Barta bounds for the 2pπ level of FBe¹²⁺ at R = 1.2

An electron in ℝ³ has H = −½Δ − 9/r_A − 4/r_B in atomic units, with A and B fixed 1.2 apart. With ξ = (r_A+r_B)/1.2 and η = (r_B−r_A)/1.2, 2pπ is ρe^(iφ)f(ξ)g(η), in cylindrical ρ and φ, where f has no node and g has no node. We enclose its energy E without any integral.

Bounds are rounded outwards (lower ones down, upper ones up). Gaps come from the printed bounds.

The atomic ψ = ρe^(iφ)exp(−(9/2)r_A) has Hψ/ψ = −81/8 − 4/r_B, which has no floor. With both cusps, ρe^(iφ)exp(−(9/2)r_A − 2r_B) has Hψ/ψ = −97/8 − 9cos θ, where AB subtends θ at the electron, so −169/8 ≤ E ≤ −25/8.

For E = −(25/18)p², 2r_Ar_B(H−E) acts on fg as the sum of
X = −(ξ²−1)∂² − 4ξ∂ + p²(ξ²−1) − 15.6ξ and Y = −(1−η²)∂² + 4η∂ + p²(1−η²) − 6η.
X's lowest eigenvalue α and Y's lowest β grow with p and cancel at 2pπ, so α + β ≥ 0 at some p proves E ≥ −(25/18)p². By Barta's inequality they lie within the ranges of Xf/f and Yg/g for positive trial functions.

From below, take p = 3.115, t = (ξ−1)/(ξ+1) in [0,1), and f = (ξ+1)^(0.51) e^(−3.115ξ)h(t). Then Xf/f has the term (6.23×2.51 − 15.6)ξ ≥ 0.0373, and the rest is −4.1973 − 0.7701t − [t(1−t)²h″ + (2 − 13.44t − 1.02t²)h′]/h. Put h = exp(∫v dt) with v = 0.06. That makes the rest
−4.3173 + 0.0327t + 0.0684t² − 0.0036t³,
which runs from −4.3173 at t = 0 to −4.2198 at 1. Adding the ξ term's 0.0373, α ≥ −4.280.
Put g = exp(∫v dη) with v = 1.96 + 1.08η − 0.46η². Then Yg/g = 9.7032 − 6η − 9.7032η² − (1−η²)(4.9216 + 3.3136η − 0.6368η² − 0.9936η³ + 0.2116η⁴) + 4η(1.96 + 1.08η − 0.46η²)
= 4.7816 − 1.4736η + 0.1752η² + 2.4672η³ − 0.8484η⁴ − 0.9936η⁵ + 0.2116η⁶,
whose turning and end values are 4.3200 at η = −1, 5.2409 at −0.46, 4.3128 at 0.55, 4.3673 at 0.87 and 4.3200 at 1. So β ≥ 4.312, α + β ≥ 0.032, and E ≥ −(25/18)(3.115)² ≥ −13.48. Here and below, coefficients are shown rounded, but each step and value uses the exact ones.

From above, take p = 3.095, and f = (ξ+1)^(0.52) e^(−3.095ξ)h(t). Then Xf/f has the term (6.19×2.52 − 15.6)ξ ≤ −0.0012, and the rest is −4.2588 − 0.7904t − [t(1−t)²h″ + (2 − 13.34t − 1.04t²)h′]/h. Put h = exp(∫v dt) with v = 0.05. That makes the rest
−4.3588 − 0.1259t + 0.057t² − 0.0025t³,
which runs from −4.3588 at t = 0 to −4.4302 at 1. Adding the ξ term's −0.0012, α ≤ −4.360.
Put g = exp(∫v dη) with v = 2.16 + 0.62η − 0.2η². Then Yg/g = 9.5790 − 6η − 9.5790η² − (1−η²)(5.2856 + 2.2784η − 0.4796η² − 0.248η³ + 0.04η⁴) + 4η(2.16 + 0.62η − 0.2η²)
= 4.2934 + 0.3616η − 1.3338η² + 1.7264η³ − 0.5196η⁴ − 0.248η⁵ + 0.04η⁶,
whose turning and end values are 0.6400 at η = −1, 4.3255 at 0.22, 4.3169 at 0.52, 4.3313 at 0.87 and 4.3200 at 1. So β ≤ 4.332, α + β ≤ −0.028, and E ≤ −(25/18)(3.095)² ≤ −13.304.

At p = 3.115, α's floor −4.280 becomes −4.94 without the coefficient 0.06. At p = 3.115, β's floor 4.312 becomes −3.52 without the coefficient 1.96, 0.00 without the coefficient 1.08 and 2.48 without the coefficient −0.46. Without (ξ+1)^(0.51), Xf/f would fall like −3.14ξ and give no bound.

Tuning p and the polynomials in the two exponents, of the listed degrees in t and η, gives these bounds on E. It starts from a fit to the finite-difference results below. The slack is how far the floors lie under α and β at the true p.
degrees | lower | upper | gap/(−E) | slack under α, β | time
0, 0 | −37.0 | −8.7 | 212% | 0.7, 10 | 4 ms
0, 1 | −21.2 | −13.0 | 61% | 0.7, 4 | 30 ms
1, 2 | −13.77 | −13.30 | 3.5% | 0.0005, 0.4 | 80 ms
1, 3 | −13.425 | −13.343 | 0.61% | 0.0005, 0.07 | 80 ms
2, 4 | −13.3666 | −13.3583 | 0.062% | 2×10⁻⁵, 0.005 | 90 ms
3, 6 | −13.36204 | −13.36108 | 0.0072% | <10⁻⁶, 0.0003 | 0.1 s
4, 8 | −13.361766 | −13.361693 | 0.00055% | <10⁻⁶, 4×10⁻⁵ | 0.2 s

Finite differences, uncertified, give E ≈ −13.3617 and α = −β ≈ −4.338. At degree 3, the best Yg/g touches its floor at −1.00 (weight 0.02), 0.56 (weight 0.75) and 1.00 (weight 0.23), the weights being the Lagrange multipliers of the search for the highest floor. As a distribution these have ⟨η⟩ = 0.63 and ⟨η²⟩ = 0.49, against the true 0.63 and 0.47.